Closed-form bounds for a C₁₂H₁₂ non-Kekulé diradical with one hexagon in the Hubbard model

The molecule is C₁₂H₁₂, with the SMILES [CH2]C(=C)C=Cc1ccccc1[CH2]. Its 12 carbons, numbered in that order, have one π orbital each, and the 12 bonds are 1–2–3, 4–5–…–12, 2–4 and 6–11. The Hamiltonian is H = −t Σ hᵢⱼ + U Σ nᵢ↑nᵢ↓, where hᵢⱼ = Σσ (c†ᵢσ cⱼσ + h.c.) hops along a bond. Here t = 1 and U = 8, so energies are in units of t.

We bracket E₀, the lowest energy of this finite lattice model with 12 π electrons, from the bond graph and its spectrum. Working figures are rounded, while bounds come from interval arithmetic.

Bounds are rounded outwards (lower ones down, upper ones up), and working figures to the nearest. Gaps and percentages come from the printed bounds, and a percentage after “at least” is rounded down.

The graph is bipartite, with the seven atoms 1, 3, 4, 6, 8, 10 and 12 on one sublattice and five on the other, so by Lieb's theorem the ground state has spin 1. Its adjacency matrix A has two zero eigenvalues, and the others are ±x, where y = x² solves y⁵ − 12y⁴ + 51y³ − 94y² + 73y − 17 = 0. So x = 2.2413, 1.8407, 1.3095, 1.2166 and 0.6273. Dropping the repulsion gives E₀ ≥ −2Σx ≥ −14.471.

Langer and Mattis's bound splits H − 24 by spin, into two copies of Tσ + 2Σsᵢ(nᵢσ − ½), where Tσ is one spin's hopping and sᵢ = 2nᵢ,−σ − 1 = ±1 is conserved. With s the diagonal matrix of those signs, each is at least −½tr√(A² + 4 − 2(As + sA)). Changing sign on one sublattice reverses only the last term, so by concavity it can be dropped:
E₀ ≥ 24 − tr√(A² + 4) ≈ 24 − 2(3.0039 + 2.7181 + 2.3906 + 2.3410 + 2.0961) − 2×2 = −5.0994, and the certified bound is E₀ ≥ −5.100.

Counting closed walks avoids the eigenvalues. From tr A² = 24, Jensen's inequality gives E₀ ≥ 24 − 12√(2 + 4) ≥ −5.394. The graph has 12 bonds, 15 two-bond paths, 16 three-bond paths, three three-armed stars and one 6-cycle, so tr A⁴ = 2×12 + 4×15 = 84 and tr A⁶ = 2×12 + 12×15 + 6×16 + 12×3 + 12×1 = 348. The Gauss rule with these moments of y = x² has nodes at the roots of y² − 5y + 3, 0.697 and 4.303, with weights 7.664 and 4.336. It can only overestimate √(y + 4), whose fourth derivative is negative, so E₀ ≥ −5.105, which recovers 98% of the 0.294 that Jensen lost.

For upper bounds, let the two spins fill the negative levels of −A with opposite staggered potentials ±Δ. At Δ = 3.8, with ω = √(x² + Δ²), each eigenvalue ±x contributes −x²/ω to the hopping energy and Δ/ω to the total staggered moment.

x | eigenvalues | ω | x²/ω | Δ/ω
2.2413 | 2 | 4.4117 | 1.1387 | 0.8613
1.8407 | 2 | 4.2223 | 0.8024 | 0.9000
1.3095 | 2 | 4.0193 | 0.4266 | 0.9454
1.2166 | 2 | 3.9900 | 0.3710 | 0.9524
0.6273 | 2 | 3.8514 | 0.1022 | 0.9867
0.0000 | 2 | 3.8000 | 0.0000 | 1.0000

The hopping energy is −5.6818, and the moment per atom is m = 0.94097. Each atom's double occupancy is (1 − mᵢ²)/4, and uneven moments only lower the total, so this spin-density wave's repulsion is at most 24(1 − m²) ≈ 2.7498, and E₀ ≤ −2.931. A self-consistent unrestricted determinant reaches −2.942, with |n↑ − n↓| = 0.97 (1, 3, 12), 0.94 (4, 5, 7, 8, 9, 10) and 0.91 (2, 6, 11) on the atoms in brackets.

A product of singlets puts the six-electron ground state on the hexagon {6, 7, 8, 9, 10, 11} (at most −2.0481) and the two-electron one on 2–3 and 4–5 (4 − √20 = −0.4721 each), and leaves one electron on each of atoms 1 and 12. The other four bonds average to zero, so E₀ ≤ −2.992.

With the product of singlets, −5.100 ≤ E₀ ≤ −2.992, a gap of 70% of that state's binding energy from separate atoms. A Lanczos vector over 627,264 determinants reaches −3.818, so at least 39% of that gap is on the upper side. Redoing the closed-form constructions at other U gives:

U | E₀ ≥ | ≤ spin-density wave | ≤ product of singlets | gap to the best of these
0.5 | −13.286 | −13.021 | −10.806 | 2.0%
1 | −12.227 | −11.596 | −9.724 | 5.4%
2 | −10.447 | −8.951 | −7.881 | 17%
4 | −7.905 | −5.498 | −5.325 | 44%
16 | −2.855 | −1.491 | −1.552 | 84%